Contact forces on a line: energy bounds for AABB and AAABB with masses 1 : 2

Particles on a continuous line, at zero total momentum, have H = Σpᵢ²/2mᵢ − Σgᵢⱼ δ(xᵢ − xⱼ), with ħ = 1, masses m_A = 1 and m_B = 2, and couplings g_AA = 0, g_AB = 4 and g_BB = 1. Like particles are bosons. Bound the bottom E of the spectrum of AABB and AAABB, and test its stability.

Bounds given as decimals are rounded outwards (lower ones down, upper ones up), and decimal values of ε down. Percentages come from the printed numbers.

Pairs. If the kinetic energy is shared out as Σaᵢⱼpᵢⱼ², with pᵢⱼ conjugate to xᵢ − xⱼ, each attractive pair contributes at least −g²/4a. With μ the reduced mass, the naive a = 1/[2μ(N − 1)], for N particles, drops the pairs' overall motion, and Hall and Post's a = (mᵢ + mⱼ)/(2μΣm) does not. Their optimized version also mixes spectators' momenta into each pᵢⱼ (particles are numbered alphabetically). Percentages are gaps to the best upper bound, relative to its size.
For AABB, the attractive pairs AB and BB get a = (1/4, 1/6) and E ≥ 4 × (−16) − 3/2 = −131/2 (122%), or a = (3/8, 1/3) and E ≥ 4 × (−32/3) − 3/4 = −521/12 (47%). With p₁₃ = (p₁ − p₃)/2 − (9/44)p₂ − (3/44)p₄ and p₃₄ = (p₃ − p₄)/2, the shares can be a = (0.5027, 0.1250), rounded down, and E ≥ −33.83 (15%).
For AAABB, the attractive pairs AB and BB get a = (3/16, 1/8) and E ≥ 6 × (−64/3) − 2 = −130 (180%), or a = (9/28, 2/7) and E ≥ 6 × (−112/9) − 7/8 = −1813/24 (63%). With p₁₄ = (p₁ − p₄)/2 − (53/228)(p₂ + p₃) − (7/57)p₅ and p₄₅ = (p₄ − p₅)/2, the shares can be a = (0.4656, 0.1024), rounded down, and E ≥ −53.99 (16%).

Orderings. Cut space into the orderings of the particles, and split each contact's g into shares y and y′ for the two orderings that meet there. In one ordering, give the particles numbers u that step up by y from left to right. Completing the squares |∂ᵢΨ + 2mᵢuᵢΨ|², with Σmu shifted to 0, absorbs those shares and leaves the energy ε = −2[Σmu² − (Σmu)²/Σm], so E ≥ min ε. One choice is y = g/2. Another is Barta's, 2mᵢuᵢ = −∂ᵢ ln ψ for ψ = exp(−Σκᵢⱼ|xᵢ − xⱼ|) with κ = μg, and then ε is ψ's local energy. Mirror images are counted together.
For AABB, κ = 0 (AA), 8/3 (AB) and 1 (BB).
ordering | ε for y = g/2 | 2mu from ψ | its ε
AABB | −14 | −16/3, −16/3, 13/3, 19/3 | −259/6
ABAB | −176/3 | −16/3, −1, 0, 19/3 | −49/2
ABBA | −83/4 | −16/3, −1, 1, 16/3 | −521/18
BAAB | −32 | −19/3, 0, 0, 19/3 | −361/18
Halving is limited by ABAB, where u = (0, 2, 4, 6) and E ≥ −2[96 − 20²/6] = −176/3 (99%). Barta's choice is limited by AABB, and gives E ≥ −259/6 (46%).
For AAABB, κ = 0 (AA), 8/3 (AB) and 1 (BB).
ordering | ε for y = g/2 | 2mu from ψ | its ε
AAABB | −125/7 | −16/3, −16/3, −16/3, 7, 9 | −451/6
AABAB | −544/7 | −16/3, −16/3, 5/3, 0, 9 | −889/18
AABBA | −206/7 | −16/3, −16/3, 5/3, 11/3, 16/3 | −841/18
ABAAB | −416/7 | −16/3, −11/3, 0, 0, 9 | −227/6
ABABA | −96 | −16/3, −11/3, 0, 11/3, 16/3 | −211/6
BAAAB | −32 | −9, 0, 0, 0, 9 | −81/2
Halving is limited by ABABA, where u = (0, 2, 4, 6, 8) and E ≥ −2[160 − 28²/7] = −96 (107%). Barta's choice is limited by AAABB, and gives E ≥ −451/6 (62%).

Best shares. Maximizing min ε, with y + y′ ≥ g at each contact, is a convex problem, whose solution is rounded here. The last column compares its multipliers with the orderings' probabilities in the best one-term trial state, each rounded so that they add up to 1. For AABB:
ordering | y | ε | probability
AABB | 0, 3.07, 0.5 | −29.90 | 0.307 / 0.258
ABAB | 2.07, 0.93, 1.54 | −29.89 | 0.342 / 0.365
ABBA | 2.46, 0.5, 2.46 | −29.88 | 0.232 / 0.235
BAAB | 1.93, 0, 1.93 | −29.80 | 0.119 / 0.142
So E ≥ −29.90, and with six decimals in y, E ≥ −29.88 (1.2%, 0.06 s).
For AAABB:
ordering | y | ε | probability
AAABB | 0, 0, 3.43, 0.5 | −46.94 | 0.153 / 0.118
AABAB | 0, 2.44, 0.57, 1.8 | −46.88 | 0.189 / 0.182
AABBA | 0, 2.85, 0.5, 2.2 | −46.93 | 0.292 / 0.301
ABAAB | 1.58, 1.56, 0, 2.15 | −46.85 | 0.174 / 0.187
ABABA | 1.85, 1.15, 1.15, 1.85 | −46.58 | 0.141 / 0.155
BAAAB | 2.42, 0, 0, 2.42 | −46.86 | 0.051 / 0.057
So E ≥ −46.94, and with six decimals in y, E ≥ −46.86 (1.1%, 0.03 s).

Upper bounds. The state exp(−Σ c × gap between neighbours) is continuous if each rate c depends only on the two groups that the gap separates, and an ordering then has weight Π1/c, as does its mirror image.
For AABB, ψ has c = 16/3 (A|ABB), 19/3 (B|AAB), 32/3 (AA|BB) and 19/3 (AB|AB), and the weighted mean of its ε gives E ≤ −29.04. Rates (5.2, 6.7, 9.9, 7) give −29.39, and a sum of six such terms gives −29.54 (1.5 s).
For AAABB, ψ has c = 16/3 (A|AABB), 9 (B|AAAB), 32/3 (AA|ABB), 9 (AB|AAB) and 16 (BB|AAA), and the weighted mean of its ε gives E ≤ −45.75. Rates (5.5, 9.1, 10, 9.7, 15) give −46.10, and a sum of six such terms gives −46.35 (1.7 s).

Result. The same method bounds the fragments, whose energies are the break-up thresholds. For AABB, −29.88 ≤ E ≤ −29.54. The thresholds obey E(ABB) ≥ −14.15, E(AAB) ≥ −10.99, E(AB) + E(AB) ≥ −10.67 and E(BB) + E(AA) ≥ −0.50, so AABB is stable by at least 15. For AAABB, −46.86 ≤ E ≤ −46.35. The thresholds obey E(AABB) ≥ −29.88, E(AAAB) ≥ −16.85, E(AAB) + E(AB) ≥ −16.32 and E(ABB) + E(AA) ≥ −14.15, and the rest are no lower than the last, so AAABB is stable by at least 16.